Raising a 2-RDM bound without knowing the answer: 9 electrons in 7 orbitals of Co(CN)(CO)₂⁻ with its Co–C2 bond stretched to 3.30 Å

Co(CN)(CO)₂⁻, trigonal planar at the metal, with its Co–C2 bond stretched from 1.87 to 3.30 Å. It lies in the yz plane. Bond lengths in Å: C2–N 1.17. We keep 9 electrons in 7 localized ROHF/6-31G orbitals of the doublet, and freeze the other 60. Filled in the mean field: 1 = dxy(Co), 2 = dyz(Co), 3 = sp(C2), 4 = πx(C2–N). Half filled: 5 = d(Co). Empty: 6 = s(Co), 7 = πx*(C2–N).

H = Σ h_pq E_pq + ½ Σ (pq|rs)(E_pq E_rs − δ_qr E_ps), where E_pq = a_p†a_q + b_p†b_q, and a and b annihilate up and down electrons. Our bounds are for this finite model, defined by these rounded integrals, with h_pq = h_qp, (pq|rs) = (qp|rs) = (rs|pq) and all others zero. All energies are in millihartree.
h11 = −4292, h22 = −4218, h33 = −2517, h44 = −2110, h55 = −4309, h66 = −2111, h77 = −1876, h35 = 18, h36 = 46, h47 = −239, h56 = 297
(11|11) = 887, (11|22) = 801, (11|33) = 186, (11|44) = 131, (11|55) = 851, (11|66) = 360, (11|77) = 141, (22|22) = 844, (22|33) = 192, (22|44) = 133, (22|55) = 809, (22|66) = 357, (22|77) = 144, (33|33) = 577, (33|44) = 370, (33|55) = 190, (33|66) = 214, (33|77) = 442, (44|44) = 511, (44|55) = 132, (44|66) = 149, (44|77) = 511, (55|55) = 931, (55|66) = 364, (55|77) = 143, (66|66) = 277, (66|77) = 164, (77|77) = 549
(12|12) = 32, (15|15) = 29, (16|16) = 5, (25|25) = 36, (26|26) = 11, (34|34) = 27, (36|36) = 22, (37|37) = 56, (46|46) = 1, (47|47) = 152, (56|56) = 17, (67|67) = 3
(11|35) = −3, (11|36) = 23, (11|47) = 20, (11|56) = −76, (22|35) = −3, (22|36) = 23, (22|47) = 21, (22|56) = −69, (33|35) = −2, (33|36) = −75, (33|47) = 114, (33|56) = −5, (44|35) = −1, (44|36) = −44, (44|47) = −52, (44|56) = −2, (55|35) = −3, (55|36) = 24, (55|47) = 20, (55|56) = −83, (66|35) = −1, (66|36) = 10, (66|47) = 27, (66|56) = −14, (77|35) = −1, (77|36) = −59, (77|47) = −10, (77|56) = −2
(15|16) = −1, (23|26) = 2, (25|26) = −6, (34|37) = 38, (34|46) = −5, (34|67) = −7, (35|56) = 1, (36|47) = −20, (36|56) = −1, (37|46) = −7, (37|67) = −11, (46|67) = 2, (47|56) = −1

We want a good lower bound on the energy E of the lowest doublet, and will compare with a trial state only at the end. The variational 2-RDM (two-electron reduced density matrix) lower bound, or bootstrap, is a semidefinite program. Its unknowns are the one- and two-body moments (expectation values), and it minimizes ⟨H⟩ under conditions that the true state meets. The moments that it finds, the minimizer, need not be those of any state. They can be taken real, and averaged over spin rotations and the changes of orbitals' signs that leave H unchanged. For an open shell, averaging over rotations makes the program smaller but the bound weaker. We start with the sum rules ⟨N⟩ = 9, ⟨E_pq N⟩ = 9⟨E_pq⟩ and ⟨S²⟩ = ¾, and with ⟨O†O⟩ ≥ 0 for every O that removes two electrons (the P condition), adds two (Q) or moves one (G). At each step we try further conditions, going on to larger ones, up to a limit, if none gains much. We shortlist them by their results, and from that list keep the cheapest that gains at least two thirds as much as the best.

For orbital 1, say, α1 = a1†a1, β1 = b1†b1, α1′ = 1 − α1, n1 = E11, m1 = 2 − n1, S1 is its spin, and z1, s1 and d1 project on zero, single and double occupation. Numbers are computed in floating point unless they are called proved. Proved bounds are rounded outwards. Unproved energies and gains can be off by 1 in their last digit, as we round them so that they add up. Working uses the printed numbers, an expectation value given without working uses the unrounded moments, and a 0 may be a small number rounded.

Step 1. P, Q and G give −16763.042. We show a few of the moments, rounded, in units of 10⁻⁴.
moment | meaning | minimizer
n7 | electrons in πx*(C2–N) | 637
m4 | holes in πx(C2–N) | 616
m3 | holes in sp(C2) | 90
m4n7 | holes in πx(C2–N) times electrons in πx*(C2–N) | 1212
m3n7 | holes in sp(C2) times electrons in πx*(C2–N) | 137
m3n6 | holes in sp(C2) times electrons in s(Co) | 113
S4·S5 | spin correlation of πx(C2–N) and d(Co) | 109
S3·S5 | spin correlation of sp(C2) and d(Co) | −48
S5·S7 | spin correlation of d(Co) and πx*(C2–N) | −40
E74² | a pair from πx(C2–N) to πx*(C2–N) | −3363
E73² | a pair from sp(C2) to πx*(C2–N) | −973
E63E74 | electrons from sp(C2) to s(Co) and from πx(C2–N) to πx*(C2–N) | 795

Erdahl's T1 condition is ⟨O†O + OO†⟩ ≥ 0 for any sum O of products of three annihilators. The three-body terms cancel. T2 is like T1, but for products of a creator followed by two annihilators. The negative eigenvalues of the whole T1 matrix, over spin orbitals, add up to −609 in those units, with most weight on products of the orbitals 457 (38%), 347 (13%), 356 (9%) and 367 (6%). Those of T2 add up to −2694, led by 4†45 (12%), 5†47 (8%), 4†36 (5%) and 7†57 (4%).

To find the numbered tests, we scan thousands of simple inequalities at the minimizer, and pick a few that it breaks, favouring short ones with a large estimated gain.

(1) W = 3 S4·S7 + 2 S6·S7 vanishes unless πx*(C2–N) has an unpaired electron. If only orbital 4 has one too, W ≥ −9/4, and if only 6 has, W ≥ −3/2. If both have, W is 5/4 in the quartet and −5/4 ± ½√7 in the doublets. So, rounding down, W ≥ −(21/8) s7.
⟨(21/8) s7 + 3 S4·S7 + 2 S6·S7⟩ = (21/8)(7) + 3(−7) + 2(−7) ≈ −16.6, which is impossible.

(2) An odd number of electrons in sp(C2), πx(C2–N) and πx*(C2–N) leaves a net spin. With Y = m3 + m4 − n7 − 1 and T = S3 + S4 + S7, Y + 2Tz is odd, so its square is at least 1, and averaging over rotations gives 3Y² + 4T² ≥ 3.
⟨Y²⟩ = ⟨1 − m3 − m4 + 3 n7 + 2 z3 + 2 z4 + 2 d7 + 2 m3m4 − 2 m3n7 − 2 m4n7⟩ = 10000 − 90 − 616 + 3(637) + 2(38) + 2(296) + 2(315) + 2(52) − 2(137) − 2(1212) = 9909
⟨T²⟩ = ⟨¾ s3 + ¾ s4 + ¾ s7 + 2 S3·S4 + 2 S3·S7 + 2 S4·S7⟩ = ¾(14) + ¾(25) + ¾(7) + 2(−10) + 2(6) + 2(−7) = 12.5
⟨3Y² + 4T² − 3⟩ = 3(9909) + 4(12.5) − 30000 = −223, which is impossible.

(3) X = m3 + m4 − n7, or 4 less the electrons in sp(C2), πx(C2–N) and πx*(C2–N), takes integer values, so X² ≥ X.
⟨X⟩ = ⟨m3 + m4 − n7⟩ = 90 + 616 − 637 = 69
⟨X²⟩ = ⟨m3 + m4 + n7 + 2 z3 + 2 z4 + 2 d7 + 2 m3m4 − 2 m3n7 − 2 m4n7⟩ = 90 + 616 + 637 + 2(38) + 2(296) + 2(315) + 2(52) − 2(137) − 2(1212) = 47
⟨½X(X − 1)⟩ = ½(47) − ½(69) = −11, which is impossible.

Braces limit O to some orbitals. Three sets in braces give the orbitals for each of O's three factors. Doublet or quartet limits O to that spin. We can ask that a few orbitals have a positive reduced density matrix, with only the electron numbers and spins that the other orbitals can complete. Its higher moments are new unknowns, shared with any other condition on those orbitals.
A condition's cost is its number of Lagrange multipliers: one for an equation or inequality, and r(r + 1)/2 for each spin block with r rows, which makes 3724 for P, Q and G. Its least eigenvalue is that of its matrix at the current minimizer, in the moments' units, with a row for each distinct product of operators. Its gain is the rise in the bound when we add it and solve again. A density matrix has a row for each allowed state. Higher moments are chosen to make the least eigenvalue as large as possible, even where kept conditions share them.
To search for good orbitals for a type of condition, we estimate the gains of many choices, solve with up to three of the most promising, and list the best. Other candidates may just take the orbitals of a numbered test. In all we solve with 15 conditions, and list 8.
condition | cost | least eigenvalue | gain
(3) alone | 1 | – | 0.175
(2) for every choice of orbitals | 35 | – | 0.348
quartet T1 on {2,3,4,6,7} | 55 | −9.6 | 0.400
density matrix of {3,4,7} | 104 | −1.3 | 0.900
quartet T2 on {3,4,6,7}†{6,7}{3,4,7} | 210 | −20 | 0.632
(1) for every choice of orbitals | 210 | – | 0.086
T1 on {3,4,6,7} | 220 | −19 | 1.053
T2 on {6,7}†{6,7}{3,4,7} | 308 | −12 | 0.371
We keep the density matrix of {3,4,7}, and the bound rises to −16762.142.

Step 2. From here on we mostly pick moments that have changed a lot, or that a test below depends on.
moment | meaning | last minimizer | minimizer
n6 | electrons in s(Co) | 69 | 35
S3·S5 | spin correlation of sp(C2) and d(Co) | −48 | 3
S4·S5 | spin correlation of πx(C2–N) and d(Co) | 109 | 24
S6·S7 | spin correlation of s(Co) and πx*(C2–N) | −7 | −6
E74E36 | electrons from πx(C2–N) to πx*(C2–N) and from s(Co) to sp(C2) | −159 | −123

The negative eigenvalues of T1 add up to −153, led by 457 (21%), 367 (18%), 336 (8%) and 356 (6%). Those of T2 add up to −885, led by 4†45 (7%), 3†26 (5%), 4†36 (5%) and 6†36 (5%).

(4) The spin of s(Co) can't pair fully with sp(C2) and πx*(C2–N) at once. They have spin j ≤ 1, and its product with a spin ½ is at least −(j + 1)/2. So S6·(S3 + S7) ≥ −s6.
⟨s6 + S3·S6 + S6·S7⟩ = 7 + (−5) + (−6) = −4, which is impossible.

(5) This tests the amplitude for moving a pair from sp(C2) to πx(C2–N) with the T1 operators u = a3b3a6, v = a2b2a6 and w = a4b4a6, writing (u,v) for ⟨u†v + vu†⟩.
(u,u) = ⟨α3β3α6 + α3′β3′α6′⟩ = ⟨½ n6 + z3 − ½ m3n6⟩ = ½(35) + 25 − ½(56) = 14.5
(v,v) = ⟨α2β2α6 + α2′β2′α6′⟩ = ⟨½ n6 + z2 − ½ m2n6⟩ = ½(35) + 8 − ½(33) = 9
(w,w) = ⟨α4β4α6 + α4′β4′α6′⟩ = ⟨½ n6 + z4 − ½ m4n6⟩ = ½(35) + 292 − ½(17) = 301
(u,v) = ⟨a3†b3†b2a2⟩ = ⟨½ E32²⟩ = ½(10) = 5
(u,w) = ⟨a4†b4†b3a3⟩ = ⟨½ E43²⟩ = ½(150) = 75
(v,w) = ⟨a4†b4†b2a2⟩ = ⟨½ E42²⟩ = ½(−4) = −2
For O = 8u − 3v − 2w, (O,O) = 64(14.5) + 9(9) + 4(301) − 48(5) − 32(75) + 12(−2) = −451, which is impossible.

T2′ extends T2 by letting each of its two squares add its own single annihilators, on any of the same orbitals, to O.
We solve with 26 conditions, and list 12. From a long list like this one we also drop some at random, but never the best of all.
condition | cost | least eigenvalue | gain
(4) alone | 1 | – | 0.022
(5) with any coefficients | 6 | −5.6 | 0.056
density matrix of {3,6,7} | 104 | −0.38 | 0.204
T2 on {3,4,6}†{6}{3,4,7} | 216 | −4.7 | 0.083
T1 on {3,4,6,7} | 220 | −6.6 | 0.173
T1 on {2,3,4,6} | 220 | −5.9 | 0.060
quartet T1 | 630 | −2.2 | 0.029
density matrices of {3,4,6,7} and {3,5,6,7} | 1694 | −0.35 | 0.439
T2′ on {3,4,6,7}†{3,4,6}{3,4,6,7} | 2646 | −9.0 | 0.337
T1 on {2,3,4,5,6,7} | 2695 | −20 | 0.231
T2′ on {3,4,6,7} | 2928 | −9.2 | 0.338
T2 on {2,3,4,6,7}†{3,4}{2,3,6,7} | 3480 | −6.8 | 0.190
We keep the density matrices of {3,4,6,7} and {3,5,6,7}, and the bound rises to −16761.703.

Step 3.
moment | meaning | last minimizer | minimizer
m2m3 | holes in dyz(Co) times holes in sp(C2) | 28 | 0
S4·S5 | spin correlation of πx(C2–N) and d(Co) | 24 | −1
S5·S7 | spin correlation of d(Co) and πx*(C2–N) | −19 | 2
E21² | a pair from dxy(Co) to dyz(Co) | 6 | 2
E74E36 | electrons from πx(C2–N) to πx*(C2–N) and from s(Co) to sp(C2) | −123 | −105

The negative eigenvalues of T1 add up to −11, led by 236 (28%), 347 (23%), 467 (21%) and 556 (5%). Those of T2 add up to −49, led by 7†47 (7%), 2†47 (6%), 4†46 (6%) and 7†67 (5%).

We solve with 13 conditions, and list 9.
condition | cost | least eigenvalue | gain
density matrices of {1,2,5}, {2,4,5}, {2,5,6} and {2,5,7} | 416 | −0.06 | 0.020
density matrix of {1,2,5,6} | 847 | −0.03 | 0.075
T2 on {2,5,6,7} | 2380 | −0.29 | 0.000
T2′ on {3,4,6,7} | 2928 | 0 | 0.000
T2 on {3,4,6,7}†{4,6,7}{3,4,5,6,7} | 4236 | −1.2 | 0.001
all of T1 | 6958 | −1.6 | 0.012
T2′ on {2,3,4,5,6,7}†{2,6}{2,3,4,5,6,7} | 10263 | −1.1 | 0.036
T2 on {2,3,4,5,6,7}†{3,4,7}{2,3,4,5,6,7} | 15831 | −1.7 | 0.011
T2 on {2,3,4,5,6,7} | 27531 | −2.6 | 0.040
The last addition has cut the gain of T2′ on {3,4,6,7} from 0.338 to 0.000. We keep the density matrix of {1,2,5,6}, and the bound rises to −16761.628.

We stop here, as the conditions' gains have become small next to their total so far.

How much is still missing? The bound has risen by 1.414, while the sum of T2's negative eigenvalues, in units of 10⁻⁴, has gone from −2694 to −25. But that sum can't see what T2 itself misses, so a small one doesn't mean a small gap. To know, we need an upper bound.
A configuration lists the number of electrons in each orbital. The upper bound comes from a trial state, here the lowest doublet eigenvector, at −16761.605. Its main configurations, with their weights rounded down, are 2222100 96.6%, 2220102 2.9%, 2202102 0.19%, 2211111 0.12%, 2202120 0.02%. So the gap was 1.437 and is now 0.023, with 98% of it closed.

These three additions cost 2645. Leaving out each addition in turn would lose 0.000, 0.295 and 0.075. So the density matrix of {3,4,7} could now be dropped. For comparison, P, Q and G would leave 0.298 with all of T1 at a cost of 6958, or 0.006 with all of T2′ at a cost of 74781.

For the member of the multiplet with Sz = S, which S₊ annihilates, instead of the average over rotations, P, Q and G alone would cost 10675 and leave an energy gap of 1.081.

For the conditions that we kept, the Lagrange multipliers write H as a constant plus terms with nonnegative expectation values (a sum-of-squares certificate, too long to print). Rounding them and the trial state, checking in exact arithmetic and rounding the result outwards proves −16761.629 ≤ E ≤ −16761.605.
Evaluating the certificate in the trial state shows where the remaining gap is, rounded so as to add up: 0.010 in G, 0.007 in the density matrices of {3,4,6,7} and {3,5,6,7} and 0.006 in the density matrix of {1,2,5,6}. The other conditions have under 0.001 each.